Γ₈⊗(e + t₂) Jahn–Teller model: which of two sectors lies lower

An electronic quartet is coupled to five degenerate vibrations aᵢ through Hermitian 4×4 matrices with ΓᵢΓₖ + ΓₖΓᵢ = 2δᵢₖ. Their number of quanta, N = Σaᵢ†aᵢ, has no cut-off, and in units of one quantum
H = N + 0.4ΣᵢΓᵢ(aᵢ + aᵢ†).
E₁ is the lowest energy among the states that H connects to a state of one quantum that ΣΓᵢaᵢ annihilates, and E₂ the same for a state of two quanta that ΣΓᵢaᵢ annihilates. Enclose E₂ − E₁.

Bounds, which may include a small safety margin, are rounded outwards (lower ones down, upper ones up), and pivots are rounded down. Gaps come from the printed numbers.

First sector. With A = ΣΓᵢaᵢ, anticommutation gives AA† + A†A = 2N + 5. So repeated A† generates a chain from N = 1, along which A†A takes the values 0, 7, 2, 9, 4, …. In this chain d(n) = ⟨n|H|n⟩ and β(n) = ⟨n−1|H|n⟩², counting sites from 0.
d(2j) = 2j + 1, β(2j) = 0.16(2j).
d(2j+1) = 2j + 2, β(2j+1) = 0.16(2j+7).
Thus d = 1, 2, 3, 4, 5, 6, 7, 8, … and β = 0, 1.12, 0.32, 1.44, 0.64, 1.76, 0.96, 2.08, ….

Second sector. The other chain is built likewise from N = 2, along which A†A takes the values 0, 9, 2, 11, 4, ….
d(2j) = 2j + 2, β(2j) = 0.16(2j).
d(2j+1) = 2j + 3, β(2j+1) = 0.16(2j+9).
Thus d = 2, 3, 4, 5, 6, 7, 8, 9, … and β = 0, 1.44, 0.32, 1.76, 0.64, 2.08, 0.96, 2.4, ….

In the first sector, ψ = (20, −13, 3, −1) has Σψ² = 579 and Σdψ² = 400 + 338 + 27 + 4 = 769, and the links subtract 2(260√1.12 + 39√0.32 + 3√1.44) ≥ 601.63, so ⟨H⟩ ≤ (769 − 601.63)/579 ≤ 0.29. For any weight q > 0, a link can lower the energy by at most qψ(n)² + (β/q)ψ(n−1)², by a completed square. So H ≥ diag R, with R(n) = d(n) − q(n) − β(n+1)/q(n+1) and q(0) = 0. In the second sector, q(2j) = 0.8(2j) and q(2j+1) = 0.32(2j+9) give
R(2j) = 2j + 2 − 0.8(2j) − 0.5 = 0.4j + 1.5,
R(2j+1) = 2j + 3 − 0.32(2j+9) − 0.2 = 1.36j − 0.08.
Beyond site 3, R(n) ≥ R(4) = 2.3 ≥ x = 1.155, so there the pivots of H − x, eliminated inwards by p(n) = d(n) − x − β(n+1)/p(n+1), are at least q(n). From q(4) = 3.2, rounding down:
p(3): 3.845 − 0.64/3.2 → 3.645
p(2): 2.845 − 1.76/3.645 → 2.362
p(1): 1.845 − 0.32/2.362 → 1.709
p(0): 0.845 − 1.44/1.709 → 0.002
All are positive, so E₂ ≥ 1.155 > 0.29 ≥ E₁.

Conversely, for E₂, ψ = (20, −14, 3, −1) has Σψ² = 606 and Σdψ² = 800 + 588 + 36 + 5 = 1429, and the links subtract 2(280√1.44 + 42√0.32 + 3√1.76) ≥ 727.47, so ⟨H⟩ ≤ (1429 − 727.47)/606 ≤ 1.158. For E₁, q(2j) = 0.8(2j) and q(2j+1) = 0.32(2j+7) give
R(2j) = 2j + 1 − 0.8(2j) − 0.5 = 0.4j + 0.5,
R(2j+1) = 2j + 2 − 0.32(2j+7) − 0.2 = 1.36j − 0.44.
Beyond site 3, R(n) ≥ R(4) = 1.3 ≥ x = 0.287, and from q(4) = 3.2:
p(3): 3.713 − 0.64/3.2 → 3.513
p(2): 2.713 − 1.44/3.513 → 2.303
p(1): 1.713 − 0.32/2.303 → 1.574
p(0): 0.713 − 1.12/1.574 → 0.001
Hence 0.865 ≤ E₂ − E₁ ≤ 1.158 − 0.287 = 0.871.

With more digits, and the two gaps' sum relative to the splitting of about 0.869:
last site kept | E₁ | E₂ | both gaps/splitting | decided | time
1 | [0.268, 0.330] | [1.135, 1.201] | 0.15 | yes | 7 ms
2 | [0.2862, 0.2945] | [1.1564, 1.1643] | 0.019 | yes | 7 ms
3 | [0.28798, 0.28839] | [1.15674, 1.15721] | 0.0010 | yes | 6 ms
4 | [0.288088, 0.288122] | [1.156873, 1.156910] | 8.2e-5 | yes | 7 ms
So 0.868751 ≤ E₂ − E₁ ≤ 0.868822 from the last row, against 1 without the coupling. The last row's upper states have ⟨N⟩ ≈ 1.35, against ⟨N⟩ ≈ 2.37 (uncertified).

With the couplings scaled by λ:
λ | E₂ − E₁
0.25 | [0.982, 0.983]
0.5 | [0.946, 0.947]
0.75 | [0.907, 0.908]
1 | [0.868, 0.869]
1.25 | [0.831, 0.832]
1.5 | [0.795, 0.796]
2 | [0.725, 0.726]